A bulk donor with Rashba coupling, in a Zeeman field

In effective atomic units, H = ½p² + (σ_xp_y − σ_yp_x) − 0.2σ_z − 1/r, with Pauli matrices σ. Enclose E, the lowest level with J_z = L_z + σ_z/2 = −3/2 and even parity in z, in the 3D continuum.

Bounds, including intermediate ones, are rounded outwards (lower ones down, upper ones up), and each ε up to which W ≥ 0 is proved is rounded down. Gaps and percentages come from the printed numbers.

Without the attraction, H₀ has the lowest band ½p² − √(p_y² + p_x² + 0.2²). At its minimum the spin makes an angle with the field whose cosine is 0.2, and the energy is E₀ = −1²/2 − 0.2²/2 = −0.52.

Absorbing the coupling into a matrix gauge field costs at most (1 + 1)/2, so the diamagnetic inequality gives E ≥ −0.5 − 1 − 0.2 = −1.7. Giving 0.165p² to the attraction puts its lowest level in this sector, n = 2, at −0.125/0.33. Then the band of H₀ − 0.165p² starts at −1²/1.34 − 0.67·0.2²/2 ≥ −0.7597. Together, E ≥ −1.1385. From above, the trial function r e^(−λr) with nℓ, m, spin = 2p, −1, ↓ has ⟨H⟩ = 0.5λ² − 0.5λ + 0.2, and λ = 0.5 gives E ≤ 0.075.

To prove E ≥ ε, show that H − ε has no negative eigenvalue. For a share t of the kinetic energy, write H − ε = [t(p² + λ²)/2 − 1/r] + W. The bracket is diagonal in the Sturmians, which are Coulomb functions with the common exponent λ and ⟨1/r⟩ = 1. Its entries are tλn − 1, with n = radial nodes + ℓ + 1, so only the first few are negative. If W ≥ 0, then W ≥ WP(PWP)⁻¹PW for any projector P (Aronszajn), and with P on a few Sturmians that leaves a finite matrix. For one function φ, with w = ⟨s, Wφ⟩ on each Sturmian s, the determinant changes sign, so that one negative eigenvalue is lifted, if ⟨φ, Wφ⟩ + Σw²/(tλn − 1) < 0. Sturmians left out of a table have w = 0.

Take t = 0.302, λ = 1.3 and ε = −0.99. Then the band of H₀ − 0.151p² starts at −1²/1.396 − 0.698·0.2²/2 ≥ −0.73030. That is at least ε + tλ²/2 = −0.73481, so W ≥ 0. For the single Sturmian φ with nℓ, m, spin = 2p, −1, ↓,
  Wφ = [1.8148/r + 0.145 + (σ_xp_y − σ_yp_x) − 0.2σ_z]φ.
The table has each operator's element between s and φ at λ = 1. By scaling, w is their sum with the weights 0.145/1.3 ≈ 0.11154, 1 and −0.2/1.3 ≈ −0.15385, plus 1.8148 for s = φ.
s (nℓ, m, spin) | overlap | σ_xp_y − σ_yp_x | σ_z | w | tλn − 1 | w²/(tλn − 1)
2p, −1, ↓ | 2 | 0 | −2 | 2.346 | −0.2148 | −25.62
3p, −1, ↓ | −1 | 0 | 1 | −0.2654 | 0.1778 | 0.3962
3d, −2, ↑ | 0 | −2 | 0 | −2.000 | 0.1778 | 22.50
The last column and ⟨φ, Wφ⟩ = 2.346 add up to −0.38 < 0. That lifts the bracket's only negative entry, so E ≥ −0.99.

A mixture φ = Σ c·s does better, at t = 0.23, λ = 1.5 and ε = −0.931. Then the band of H₀ − 0.115p² starts at −1²/1.54 − 0.77·0.2²/2 ≥ −0.66476. That covers ε + tλ²/2 = −0.67225. With ⟨X⟩ for ⟨s, Xφ⟩ at λ = 1.5,
  w = ⟨s, Wφ⟩ = 1.155·n·c − 0.194⟨1⟩ + ⟨σ_xp_y − σ_yp_x⟩ − 0.2⟨σ_z⟩.
s (nℓ, m, spin) | c | ⟨1⟩ | ⟨σ_xp_y − σ_yp_x⟩ | ⟨σ_z⟩ | w | tλn − 1 | w²/(tλn − 1)
2p, −1, ↓ | 10 | 13.33 | −14.00 | −13.33 | 9.180 | −0.31 | −271.8
3p, −1, ↓ | 0 | −6.667 | 0 | 6.667 | −0.04000 | 0.035 | 0.046
3d, −2, ↑ | 7 | 14.00 | −20.00 | 14.00 | −1.261 | 0.035 | 45.43
4p, −1, ↓ | 0 | 0 | 4.427 | 0 | 4.427 | 0.38 | 51.57
4d, −2, ↑ | 0 | −5.715 | 0 | −5.715 | 2.252 | 0.38 | 13.35
4f, −1, ↓ | 0 | 0 | −5.422 | 0 | −5.422 | 0.38 | 77.36
Here Σ cw = 82.97 and the last column sums to −84.04. Their total is negative, so E ≥ −0.931.

Now P takes all Sturmians with n ≤ N. The upper bound is Rayleigh–Ritz's in the same shells, with its own λ, and both are checked in interval arithmetic.
N | functions | λ | t | lower | upper | gap/binding | seconds, given λ
2 | 1 | 1.4 | 0.281 | −0.99 | 0.08 | 3.2 | 0.01
3 | 3 | 1.3 | 0.27 | −0.928 | −0.768 | 0.47 | 0.009
4 | 6 | 1.3 | 0.243 | −0.882 | −0.817 | 0.19 | 0.01
6 | 15 | 1.3 | 0.23 | −0.8601 | −0.8531 | 0.021 | 0.009
8 | 28 | 1.3 | 0.229 | −0.85750 | −0.85687 | 0.0019 | 0.01
11 | 55 | 1.3 | 0.228 | −0.8572718 | −0.8572586 | 3.9e-5 | 0.02
15 | 105 | 1.3 | 0.228 | −0.857266210 | −0.857266147 | 1.9e-7 | 0.03
The binding energy obeys 0.337266147 ≤ E₀ − E ≤ 0.337266210, and relative gaps use its lower end. The earlier lower bounds fall short of the best upper one by 250% (diamagnetic inequality), 83% (shared kinetic energy), 39% (one-function projection) and 22% (mixture).

Perturbation theory from −1/8 adds 0.2 at first order, and −2 (ℓ = 2) at second order. Its total, −1.93, is below the best lower bound by 318% of the binding energy.

Keeping only the lowest angular momenta, at N = 11 and the same λ, with t searched afresh:
max ℓ | its weight in ψ at N = 15 (uncertified) | lower | upper
1 | 0.3783 | −1.00 | 0.08
2 | 0.5115 | −0.922 | −0.801
3 | 0.0597 | −0.878 | −0.832
4 | 0.0403 | −0.8652 | −0.8517
5 | 0.0062 | −0.8592 | −0.8551

At N = 11 and λ = 1.3, a small t leaves more Sturmians with tλn < 1, and a large t makes W ≥ 0 fail sooner:
t | 1/(tλ) | W ≥ 0 is proved up to ε = | lower
0.02 | 38.5 | −0.5468 | none found
0.06 | 12.8 | −0.6015 | none found
0.1 | 7.69 | −0.6581 | −0.857352
0.228 | 3.37 | −0.8558 | −0.8572718
0.45 | 1.71 | −1.3004 | −1.301

The best Ritz function's moments (uncertified), with the first trial's in brackets, are ⟨1/r⟩ ≈ 0.478 (0.250), ⟨r⟩ ≈ 2.50 (5.00), ⟨σ_xp_y − σ_yp_x⟩ ≈ −1.19 (0) and ⟨σ_z⟩ ≈ 0.111 (−1.00).

Other levels, bounded the same way:
sector | level | lower | upper | level − E ≥ | ≤
J_z = 1/2, even in z | 1 | −1.29025 | −1.29022 | −0.43299 | −0.43295
J_z = −1/2, even in z | 1 | −1.18965 | −1.18959 | −0.33239 | −0.33232
J_z = 3/2, even in z | 1 | −0.88442 | −0.88441 | −0.02716 | −0.02714

Varying a factor on the coupling:
factor | E₀ | binding at least | at most
0.3 | −0.2 | 0.09216 | 0.09217
0.7 | −0.2858 | 0.25851 | 0.25852
1 | −0.52 | 0.33726 | 0.33727
1.4 | −1213/1225 | 0.42059 | 0.42060